Thermal correlation of the spin-½ Kitaev–Heisenberg model on the star (3.12.12) lattice at T = 25

The infinite star (3.12.12) lattice has sites A to F in each cell (x,y). With a bare letter meaning cell 0, the bonds of type 1 are the translates of A–B, C–D and E–F; those of type 2 are the translates of A–C, B–E(−1,0) and D–F; those of type 3 are the translates of A–F(0,−1), B–C and D–E. Each site has Pauli matrices X, Y, Z, and H is the sum of −5 XᵢXⱼ − YᵢYⱼ − ZᵢZⱼ over bonds of type 1, −XᵢXⱼ − 5 YᵢYⱼ − ZᵢZⱼ over bonds of type 2 and −XᵢXⱼ − YᵢYⱼ − 5 ZᵢZⱼ over bonds of type 3. Bound ⟨X₁X₂⟩, where spin 1 is on A and spin 2 is on B, in any equilibrium state at temperature T = 25 that has all of H's symmetries.

Bounds are rounded outwards (lower ones down, upper ones up), unless marked "about". Gaps come from the printed numbers.

In equilibrium no local operator a can lower the free energy, which gives the energy–entropy balance ⟨a†[H,a]⟩/T ≥ ⟨a†a⟩ ln(⟨a†a⟩/⟨aa†⟩). The right side is convex, and so at least its tangent (1 + t)⟨a†a⟩ − c⟨aa†⟩ whenever c ≥ eᵗ.

Number the nearby sites 3 = C, 4 = F(0,−1), 5 = E(−1,0). Then [H, X₁] = 2iZ₁Y₂ − 2iY₁Z₂ + 10iZ₁Y₃ − 2iY₁Z₃ + 2iZ₁Y₄ − 10iY₁Z₄ and [H, Z₁] = 10iY₁X₂ − 2iX₁Y₂ + 2iY₁X₃ − 10iX₁Y₃ + 2iY₁X₄ − 2iX₁Y₄, and so on. Symmetry, with complex conjugation, reduces the averages needed below to m₁ = ⟨X₁X₂⟩, m₂ = ⟨Z₁Z₂⟩, m₃ = ⟨Z₁Z₄⟩, m₄ = ⟨X₁X₄⟩, m₅ = ⟨Z₂Z₄⟩, m₆ = ⟨Y₂Y₄⟩ and m₇ = ⟨X₂X₄⟩. Each inequality is scaled to whole numbers.

For a lower bound:
a = −iY₂ + X₁Z₂ + iY₁ − Z₁X₂ has ⟨a†a⟩ = 4 − 4m₁ − 8m₂, ⟨aa†⟩ = 4 + 4m₁ and ⟨a†[H,a]⟩ = −48 + 80m₁ + 64m₂ + 40m₃ + 16m₄ − 40m₅ − 8m₆ − 8m₇, and with t = 0, c = 1 gives −6 + 35m₁ + 33m₂ + 5m₃ + 2m₄ − 5m₅ − m₆ − m₇ ≥ 0.
a = −iY₂ + X₁Z₂ − iY₁ + Z₁X₂ has ⟨a†a⟩ = 4 − 4m₁ + 8m₂, ⟨aa†⟩ = 4 + 4m₁ and ⟨a†[H,a]⟩ = −32 + 80m₁ − 16m₂ + 40m₃ + 16m₄ + 40m₅ + 8m₆ − 8m₇, and with t = 1/4, c = 9/7 gives −199 + 2335m₁ − 1862m₂ + 280m₃ + 112m₄ + 280m₅ + 56m₆ − 56m₇ ≥ 0.
The positive operator (1 − X₁X₄)(1 − Y₁Y₄) gives 1 − m₃ − 2m₄ ≥ 0.
Added with weights 56, 1, 111, these make −424 + 4295m₁ − 14m₂ + 449m₃ + 2m₄ − 112m₇ ≥ 0. As no m exceeds 1 in size, m₁ ≥ −153/4295, about −0.036.

For an upper bound:
a = −iY₂ − X₁Z₂ − iY₁ − Z₁X₂ has ⟨a†a⟩ = 4 + 4m₁, ⟨aa†⟩ = 4 − 4m₁ + 8m₂ and ⟨a†[H,a]⟩ = 32 + 72m₁ + 24m₂ + 40m₃ + 16m₄ + 8m₇, and with t = 1, c = 11/4 gives 107 − 403m₁ + 574m₂ + 40m₃ + 16m₄ + 8m₇ ≥ 0.
a = −iY₂ − X₁Z₂ + iY₁ + Z₁X₂ has ⟨a†a⟩ = 4 + 4m₁, ⟨aa†⟩ = 4 − 4m₁ − 8m₂ and ⟨a†[H,a]⟩ = 48 + 88m₁ + 24m₂ + 40m₃ + 16m₄ + 8m₇, and with t = 1, c = 11/4 gives 123 − 387m₁ − 526m₂ + 40m₃ + 16m₄ + 8m₇ ≥ 0.
The positive operator (1 − X₁X₄)(1 − Y₁Y₄) gives 1 − m₃ − 2m₄ ≥ 0.
Added with weights 10, 11, 161, these make 2584 − 8287m₁ − 46m₂ + 679m₃ + 14m₄ + 168m₇ ≥ 0. As no m exceeds 1 in size, m₁ ≤ 3491/8287, about 0.421.

Imposing this for every a on k connected sites, at 12 equally spaced t up to ±0.6875, with stationarity and positive density matrices on k + 1 sites, is a semidefinite program. Gaps are relative to a 14-site cluster's uncertified 0.19.
k | shapes of k sites | unknown averages | m₁ ≥ | m₁ ≤ | gap | time
1 | 1 | 4 | −0.254 | 1.000 | 660% | 0.1 s
2 | 2 | 7 | 0.116 | 0.291 | 92% | 0.2 s
3 | 2 | 66 | 0.140 | 0.231 | 48% | 1 s

At k = 3, the range is [−0.578, 0.578] without the balance inequalities, [0.135, 0.460] with only the negative t, [0.120, 0.231] with only the positive t, and [0.139, 0.236] with four t up to ±0.5625. Leaving out stationarity changes neither end by as much as 0.001. At other temperatures, with the t spaced to suit, it is [0.046, 0.053] at T = 100, [0.085, 0.111] at T = 50, [0.188, 0.431] at T = 25/2 and [0.213, 0.564] at T = 25/4.